The fourth electron miniband of a nonpolar GaN/AlGaN superlattice with eight layers in 10.4 nm

At zero in-plane momentum, an electron's envelope u(z) has H = −(d/dz) p (d/dz) + V, with p = (38.1/m) meV nm² for a relative mass m. These model layers repeat without end:

layer | material | d (nm) | V (meV) | m
1 | Al0.5Ga0.5N | 0.8 | 850 | 0.26
2 | GaN | 2 | 0 | 0.2
3 | Al0.5Ga0.5N | 0.5 | 850 | 0.26
4 | GaN | 1.5 | 0 | 0.2
5 | Al0.5Ga0.5N | 0.8 | 850 | 0.26
6 | GaN | 2 | 0 | 0.2
7 | Al0.5Ga0.5N | 0.8 | 850 | 0.26
8 | GaN | 2 | 0 | 0.2

Enclose miniband 4 for all Bloch vectors, in meV.

All bounds are rounded outwards (lower ones down, upper ones up). Widths, gaps and percentages come from the printed bounds.

A free (Neumann) cut lets u jump, so it can only lower the levels. A hard (Dirichlet) one forces u = 0, and can only raise them. Neither leaves any dependence on the Bloch vector. Cutting all eight interfaces leaves boxes with levels V + p(jπ/d)², from j = 0 if free and j = 1 if hard. Here p ≈ 146.538, 190.50, 146.538, 190.50, 146.538, 190.50, 146.538, 190.50 and pπ²/d² ≈ 2259.8, 470.04, 5785.1, 835.63, 2259.8, 470.04, 2259.8, 470.04. Rounded outwards, the free levels start 0, 0, 0, 0, 470 and the hard ones 471, 471, 471, 836, 1881.

Cutting through the middles of layers 1, 3, 5 and 7 leaves four wells.

between layers | lowest free levels ≥ | lowest hard levels ≤
1 and 3 | 141.3, 606.9 | 260.2, 1050.1
3 and 5 | 192.4, 842.2 | 393.6, 1596.4
5 and 7 | 157.8, 623.5 | 240.0, 968.7
7 and 1 | 157.8, 623.5 | 240.0, 968.7

Sorted, these put miniband 4 in [192.4, 393.6] and miniband 5 above 606.9, which proves a gap between them.

Each level is certified by a count. A layer's solution with end values u and w gives ⟨H − E⟩ = a(u² + w²) − 2buw, where q = √(|E − V|/p), a = pq cot qd and b = pq/sin qd (hyperbolic if E < V). Adding these forms gives an exact Schur complement, a cyclic matrix in which neighbouring interfaces couple by −b (the last by +b if u is antiperiodic). So the levels below E number Σ ⌊qd/π⌋, over layers with E > V, plus that matrix's negative pivots (Wittrick–Williams).

By Floquet theory the bottom of miniband 4 is the fourth antiperiodic level. At E = 301.2, with p and q unrounded in the later columns:

layer | E − V | q | qd | a | b
1 | −548.8 | 1.9352 | 1.548 | 310.44 | 126.31
2 | 301.2 | 1.2574 | 2.515 | −330.78 | 408.41
3 | −548.8 | 1.9352 | 0.968 | 379.30 | 251.89
4 | 301.2 | 1.2574 | 1.886 | −78.14 | 251.96
5 | −548.8 | 1.9352 | 1.548 | 310.44 | 126.31
6 | 301.2 | 1.2574 | 2.515 | −330.78 | 408.41
7 | −548.8 | 1.9352 | 1.548 | 310.44 | 126.31
8 | 301.2 | 1.2574 | 2.515 | −330.78 | 408.41

From the interface before layer 1, the diagonal is −20.34, −20.34, 48.52, 301.16, 232.30, −20.34, −20.34, −20.34 and the corner entry 408.41. These rounded entries have pivots −20.3, 764, −170, 675, 138, −136, 1208, 9.6, of the same signs as the exact ones, so the count is 0 + 3 = 3 and the bottom is above 301.2.

The top of miniband 4 is the fourth periodic level. At E = 306.7:

layer | E − V | q | qd | a | b
1 | −543.3 | 1.9255 | 1.540 | 309.322 | 126.752
2 | 306.7 | 1.2688 | 2.538 | −350.376 | 425.664
3 | −543.3 | 1.9255 | 0.963 | 378.484 | 252.261
4 | 306.7 | 1.2688 | 1.903 | −83.462 | 255.719
5 | −543.3 | 1.9255 | 1.540 | 309.322 | 126.752
6 | 306.7 | 1.2688 | 2.538 | −350.376 | 425.664
7 | −543.3 | 1.9255 | 1.540 | 309.322 | 126.752
8 | 306.7 | 1.2688 | 2.538 | −350.376 | 425.664

From the interface before layer 1, the diagonal is −41.054, −41.054, 28.108, 295.022, 225.860, −41.054, −41.054, −41.054 and the corner entry −425.664. These rounded entries have pivots −41.1, 350, −489, 425, 72.0, −264, 645, −2.8, of the same signs as the exact ones, so the count is 0 + 4 = 4 and the top is below 306.7.

Bisecting on the same count gives the levels for each choice of cut:

cut at | bottom ≥ | top ≤ | excess over the last row's width | time
every interface | 0 | 836 | 1.5×10⁴% | –
every barrier | 192.4 | 393.6 | 3605% | 1.2 s
middle of layer 1 only | 295.3 | 311.6 | 200% | 0.2 s on average
middle of layer 2 only | 231 | 638 | 7395% | –
middle of layer 3 only | 236 | 347 | 1944% | –
middle of layer 4 only | 290 | 645 | 6438% | –
middle of layer 5 only | 271.7 | 330.2 | 977% | –
middle of layer 6 only | 228 | 640 | 7487% | –
middle of layer 7 only | 300.66 | 307.21 | 21% | –
middle of layer 8 only | 224 | 646 | 7672% | –
no cut | 301.26 | 306.69 | – | 0.1 s

The free cut in layer 3 loses about 65 at the bottom. Adding γu² just after it and subtracting γu² just before it changes nothing in the uncut crystal, but makes the bound 283.09 at γ = 280, 301.26 at γ = 550 and 267.70 at γ = 1100 meV nm. These γ are chosen from the uncut crystal's edge state, as about half, once and twice its p(du/dz)/u ≈ 552 there.

With no cut, the bottom is also at most 301.27 and the top at least 306.68, so the width lies in [5.41, 5.43]. Miniband 3 ends in [223.04, 223.05], so the gap below lies in [78.21, 78.23]. Miniband 5 starts in [645.37, 645.38], so the gap above lies in [338.68, 338.70].